Is there a complete gap above band 2 of a rectangular lattice with plane group p2mg?

An atom in the infinite continuum has H = −∇² + V with

V = −1.5 cos y − 1.5 sin x sin y.

The coordinates are the phases bᵢ·r of the cell's reciprocal basis, so ∇² = ∂x² + 1.5∂y², with energies in units of ħ²b₁²/2m. Reciprocal vectors G = (h, j) have integer entries, and |G|² = h² + 1.5j². Bound Δ = min E₃(k) − max E₂(k), over the whole Brillouin zone of the primitive cell.

Bounds are rounded outwards (lower ones down, upper ones up), and squared distances are rounded up. Percentages and bounds on Δ come from the printed numbers, unless marked “before rounding” or “by slope”.

Term by term V ≥ −(1.5×1 + 1.5×1) = −3, and subdividing the cell proves V ≥ v = −2.13. Treated as separate oscillators (uncertified), the wells give Δ ≈ 1.5.

well at (in units of π) | per primitive cell | V | curvatures κ | quanta √(2κ) | lowest level
(1/2, 1/4) | 2 | −2.12 | 1.06, 3.18 | 1.46, 2.52 | −0.13

Symmetry and time reversal leave 1/4 of the zone, a quadrilateral with corners Γ = (0, 0), X = (1/2, 0), Y = (0, 1/2) and S = (1/2, 1/2), where |k|² ≤ 5/8. Plane waves up to a cutoff give upper bounds. On the rest H(k) ≥ d(G) = (|G| − |k|max)² − 2.13. If every d exceeds 1.3, subtracting Σ V|G⟩⟨G|V/(d − 1.3) over them (Schur) gives a lower matrix, whose levels below 1.3 are lower bounds at every k. Where a coarse search puts the edges, the two matrices give:

G² up to | waves | least d | E₂ at Γ | E₃ at Γ
4 | 11 | (√5.5 − 0.791)² − 2.13 ≈ 0.3 | ≤ 0.120, no lower bound | ≤ 0.451, no lower bound
9 | 23 | (√10 − 0.791)² − 2.13 ≈ 3.5 | [0.017, 0.038] | [0.364, 0.393]
17.5 | 51 | (√22 − 0.791)² − 2.13 ≈ 13.1 | [0.033252, 0.033262] | [0.386336, 0.386348]

With 51 waves, the symmetry points and corners show that Δ ≤ 0.387 − 0.033 = 0.354:

k | levels for V = 0 | lower bands, roughly | E₂ | E₃
Γ | 0, 1 (×2) | −0.72 | [0.033, 0.034] | [0.386, 0.387]
X | 1/4 (×2), 7/4 (×4) | −0.49 | [−0.491, −0.490] | [1.172, 1.173]
Y | 3/8 (×2), 11/8 (×4) | −0.68 | [0.005, 0.006] | [0.433, 0.434]
S | 5/8 (×4) | −0.45 | [−0.455, −0.454] | [0.942, 0.943]

In between, use that H(k) − |k|² is affine in k. Cut the domain into six cells and freeze the two lowest states of each centre. Their top Ritz value is at least E₂ and convex in k, so the corners prove E₂ ≤ 0.160:

corners | top Ritz value there
Γ, (0, 1/4), (1/4, 1/4) | 0.120, 0.079, −0.135
Γ, (1/4, 0), (1/4, 1/4) | 0.135, −0.197, −0.159
(0, 1/4), Y, (1/4, 1/4) | 0.069, 0.095, −0.113
(1/4, 0), X, (1/4, 1/4) | −0.205, −0.466, −0.163
(1/4, 1/4), Y, S | −0.156, 0.160, −0.392
(1/4, 1/4), X, S | −0.196, −0.387, −0.331

For E₃, cut the domain afresh, and in each cell add to the lower matrix a large multiple of the projector on the centre's two lowest states. That has rank two, so the least eigenvalue μ is still at most E₃. For any point c, μ − |k − c|² is concave in k, so its least value at the corners bounds the whole cell. With rounded entries this gives E₃ ≥ 0.297:

corners | μ there | c | squared distance to c | least difference
Γ, (0, 1/4), (1/4, 1/4) | 0.346, 0.365, 0.622 | (0, 0.1) | 0.015, 0.034, 0.097 | 0.331
Γ, (1/4, 0), (1/4, 1/4) | 0.297, 0.702, 0.669 | Γ | 0, 0.063, 0.157 | 0.297
(0, 1/4), Y, (1/4, 1/4) | 0.373, 0.393, 0.596 | (0, 0.35) | 0.015, 0.034, 0.078 | 0.358
(1/4, 0), X, (1/4, 1/4) | 0.707, 1.154, 0.664 | (0.25, 0.18) | 0.049, 0.112, 0.008 | 0.656
(1/4, 1/4), Y, S | 0.665, 0.303, 0.884 | Y | 0.157, 0, 0.250 | 0.303
(1/4, 1/4), X, S | 0.671, 1.115, 0.844 | (1/4, 1/4) | 0, 0.157, 0.157 | 0.671

Conversely, E₂ ≥ 0.033252 at Γ and E₃ ≤ 0.386348 there too, so Δ ≤ 0.353096. The slack is the distance to that, as a share of its size. Now bisect the worst cell repeatedly, each half keeping its parent's bound if that is better. Here the corner values and distances aren't rounded. For comparison, the last column uses only that √(E + 2.13) has slope at most 1 in k, with at least as many cells.

cells | max E₂ ≤ | min E₃ ≥ | Δ ≥ | slack | time | Δ ≥, by slope
2 + 2 | 0.291 | 0.223 | −0.068 | 119% | 11 ms | −2.039
6 + 6 | 0.160 | 0.297 | 0.137 | 61% | 45 ms | −0.865
24 + 24 | 0.049 | 0.379 | 0.330 | 6.5% | 0.2 s | −0.215
100 + 100 | 0.033290 | 0.386335 | 0.353045 | 0.014% | 0.9 s | 0.170

So 0.353045 ≤ Δ ≤ 0.353096, and the gap is complete. Before rounding, the cutoff's uncertainty in the two levels behind the upper bound makes up 41% of this interval. Discarding the cells whose bounds rule them out puts the maximum within 0.029 of Γ and the minimum within 0.02 of Γ, up to symmetry. The oscillator estimate is about 4.2 times the gap.

The same proof at other depths gives:

V scaled by | max E₂ | min E₃ | Δ
0.25 | [0.893, 0.895] | [0.725, 0.727] | [−0.170, −0.166]
0.5 | [0.654, 0.655] | [0.803, 0.804] | [0.148, 0.150]
0.75 | [0.359, 0.360] | [0.620, 0.621] | [0.260, 0.262]
1 | [0.033252, 0.033290] | [0.386335, 0.386348] | [0.353045, 0.353096]

The gap opens between 0.25 and 0.5 times this depth.